Whole electrons as constraints: tricarbon monoxide (CCCO) as the C3–O bond stretches, (8e, 8o)

The model geometry is linear, with these bond lengths in Å: C1–C2 1.28; C2–C3 1.30; C3–O 1.15. From there C3–O is set to r = 1.15, 2.3, 2.9 and 3.7 Å, the pieces moving rigidly. At each point H is the Coulomb Hamiltonian of 8 electrons in the 8 active orbitals of a ¹A₁ CASSCF/cc-pVDZ solution, with 9 inner orbitals (7 a₁, 1 b₁, 1 b₂) kept full. This finite model is defined by its integrals in double precision, and its lower bounds say nothing about the continuum.

The active orbitals are rotated to diagonalize their Löwdin population on one side of the bond, A (C1, C2 and C3), assigned to A if that exceeds ½, and made natural within each side. At 3.7 Å, A has orbitals 1, 2, 3, 4 and 5 of these (C2v labels):
1 (a₁): σ(C2–C3); C2 2p 34%, C3 2p 28%, C3 2s 19%
2 (a₁): σ on C3; C3 2s 60%, C3 2p 40%
3 (b₁): π*(C2–C3); C3 2p 73%, C2 2p 11%, non-valence 10%
4 (b₂): π*(C2–C3); C3 2p 73%, C2 2p 11%, non-valence 10%
5 (a₁): σ*(C2–C3); C2 2s 30%, C3 2p 28%, C3 2s 18%
6 (b₂): O 2pπ
7 (b₁): O 2pπ
8 (a₁): O 2pσ

E(r) is H's lowest singlet eigenvalue, in millihartree (mEh) from −188.474 hartree, and the stretching energy is E(3.7 Å) − E(1.15 Å). Do the density-matrix lower bounds share out fractions of an electron, and what does it buy to forbid that?

Energy bounds are rounded outwards (lower ones down, upper ones up). The gaps and percentages that follow come from the printed numbers.

⟨H⟩ is linear in the one- and two-electron density matrices (the moments), so its minimum under conditions that every state obeys is a lower bound, here certified in interval arithmetic. The minimizing moments are called the optimum. With annihilators a, occupations n = a†a and their total N, ⟨B†B⟩ ≥ 0 for any linear combination B of monomials aa (D), a†a† (Q) or a†a (G). For aaa (T1) or a†aa (T2), the three-electron terms cancel in ⟨B†B + BB†⟩ ≥ 0. The moments are spin-invariant, and obey the sum rules ⟨X(N − 8)⟩ = ⟨XS_z⟩ = 0 for X = 1 or a†a.

A count K, meaning a sum of occupations with integer coefficients, has integer eigenvalues, so ⟨(K − j)(K − j − 1)⟩ ≥ 0 for every whole j. This cut is linear in the moments. It says that if ⟨K⟩ has the fractional part f, then K's variance is at least f(1 − f), where G only asks for 0.

Full CI gives a numerically exact trial state Ψ, and a stretching energy of 363.401 mEh. Each lower bound below is followed by its gap to the trial energy, as a share of that. N_A counts the active electrons on A, and is listed by its mean and variance (rounded and uncertified). A ! marks a variance that no state could have.
r | E ≤ | N_A in Ψ | E ≥ by DQG | its N_A | E ≥ by DQG+T1+T2 | its N_A
1.15 Å | 0.355 | 4.194, 0.808 | −8.77 (2.5%) | 4.197, 0.786 | −0.235 (0.16%) | 4.195, 0.804
2.3 Å | 358.37 | 3.917, 0.155 | 335.7 (6.2%) | 3.920, 0.147 | 355.65 (0.75%) | 3.924, 0.156
2.9 Å | 363.611 | 3.995, 0.007 | 361.36 (0.62%) | 3.988, 0.008 ! | 363.573 (0.010%) | 3.995, 0.007
3.7 Å | 363.756 | 4.000, 0.000 | 362.425 (0.37%) | 3.995, 0.001 ! | 363.747 (0.0025%) | 4.000, 0.000
So at 3.7 Å, DQG shares the charge between the sides as no state or mixture of states could.

At 3.7 Å, Ψ has the leading weights |22000220⟩ 0.647, |22000202⟩ 0.158, |22000022⟩ 0.158, |20200220⟩ 0.011 (digits are occupations), and the mean occupations 1.99, 1.93, 0.03, 0.03, 0.01, 1.67, 1.67, 0.66. The DQG optimum has 1.99, 1.93, 0.03, 0.03, 0.01, 1.67, 1.67, 0.66. Another singlet lies within 1 mEh of Ψ, so a difference in occupations need not be an error. A search over coefficients 0 and ±1 now adds, at first one at a time, cuts that are violated by over 0.001 (n with no arrow counts both spins). Each line describes the optimum under the cuts above it, only the first few are shown, and a sum marked ≈ was taken before rounding. From DQG, each line's cut is the best of up to six tried, except an opening one for N_A.

From DQG, where E ≥ 362.425:
K = N_A = n₁ + n₂ + n₃ + n₄ + n₅ has the mean 3.9949 and the variance 0.0006, below 0.9949×0.0051 = 0.0051 (in Ψ, 3.9997 and 0.0003). Imposing ⟨(K − 3)(K − 4)⟩ ≥ 0 gives E ≥ 362.548, with 9.2% of the gap closed.
K = n₁ + n₃↑ + n₄↓ + n₅ has the mean 2.0352 and the variance 0.0310, below 0.0352×0.9648 = 0.0340 (in Ψ, 2.0331 and 0.0324). Imposing ⟨(K − 2)(K − 3)⟩ ≥ 0 gives E ≥ 362.616, with 14% of the gap closed so far.
K = n₁ + n₂ + n₃ + n₄ + n₅ − n₆↓ − n₇↑ − n₈ has the mean 1.6707 and the variance 0.2163, below 0.6707×0.3293 = 0.2209 (in Ψ, 1.6714 and 0.2213). Imposing ⟨(K − 1)(K − 2)⟩ ≥ 0 gives E ≥ 362.620, with 15% of the gap closed so far.
K = n₂ + n₃↓ + n₄↓ has the mean 1.9643 and the variance 0.0329, below 0.9643×0.0357 = 0.0344 (in Ψ, 1.9667 and 0.0326). Imposing ⟨(K − 1)(K − 2)⟩ ≥ 0 gives E ≥ 362.739, with 24% of the gap closed so far.

At 2.3 Å, the orbitals are 1 [σ(C2–C3), a₁], 2 [σ on C3, a₁], 3 [mixed π, b₁], 4 [mixed π, b₂], 5 [σ*(C2–C3), a₁], 6 [O 2pπ, b₁], 7 [O 2pπ, b₂] and 8 [O 2pσ, a₁], with the first 5 on A. Ψ has the leading weights |22000220⟩ 0.471, |21100121⟩ 0.137, |21010211⟩ 0.137, |21000221⟩ 0.107, and the mean occupations 1.99, 1.55, 0.18, 0.18, 0.01, 1.75, 1.75, 0.58. The DQG optimum has 1.98, 1.45, 0.24, 0.24, 0.01, 1.70, 1.70, 0.67.

From DQG, where E ≥ 335.7:
K = n₁↑ + n₅↑ − n₂↓ has the mean 0.2745 and the variance 0.1949, below 0.2745×0.7255 = 0.1991 (in Ψ, 0.2230 and 0.1758). Imposing ⟨K(K − 1)⟩ ≥ 0 gives E ≥ 335.9, with 0.9% of the gap closed.
K = n₁ + n₃↑ + n₄↓ + n₅ has the mean 2.2342 and the variance 0.1769, below 0.2342×0.7658 = 0.1794 (in Ψ, 2.1815 and 0.1541). Imposing ⟨(K − 2)(K − 3)⟩ ≥ 0 gives E ≥ 336.0, with 1.3% of the gap closed so far.
K = n₁↑ + n₄↓ + n₅↑ has the mean 1.1179 and the variance 0.1024, below 0.1179×0.8821 = 0.1040 (in Ψ, 1.0907 and 0.0849). Imposing ⟨(K − 1)(K − 2)⟩ ≥ 0 gains next to nothing.
K = n₁↑ + n₃↓ + n₅↑ has the mean 1.1174 and the variance 0.1009, below 0.1174×0.8826 = 0.1036 (in Ψ, 1.0907 and 0.0849). Imposing ⟨(K − 1)(K − 2)⟩ ≥ 0 gives E ≥ 336.1, with 1.8% of the gap closed so far.

The lower bounds after up to 16 such cuts each (at most 12 a round), with the share of each gap that the cut for N_A alone closes, and that all of them close (– if the search found none violated by over 0.001 at the start, or there was no gap):
r | DQG and cuts | N_A alone | all cuts | DQG+T1+T2 and cuts | N_A alone | all cuts
1.15 Å | −8.74 (2.5%) | – | 0.3% | −0.235 (0.16%) | – | –
2.3 Å | 336.1 (6.1%) | – | 1.8% | 355.65 (0.75%) | – | –
2.9 Å | 361.54 (0.57%) | 3.1% (E ≥ 361.43) | 8.0% | 363.573 (0.010%) | – | –
3.7 Å | 362.739 (0.28%) | 9.2% (E ≥ 362.548) | 24% | 363.747 (0.0025%) | – | –

At 3.7 Å, DQG with cuts (4.7 s, the whole search included) is still looser than DQG+T1+T2 without (2.3 s). In this orbital space the stretching energy is at least 362.425 − 0.355 = 362.07 mEh by DQG, and at least 363.747 − 0.355 = 363.392 by DQG+T1+T2.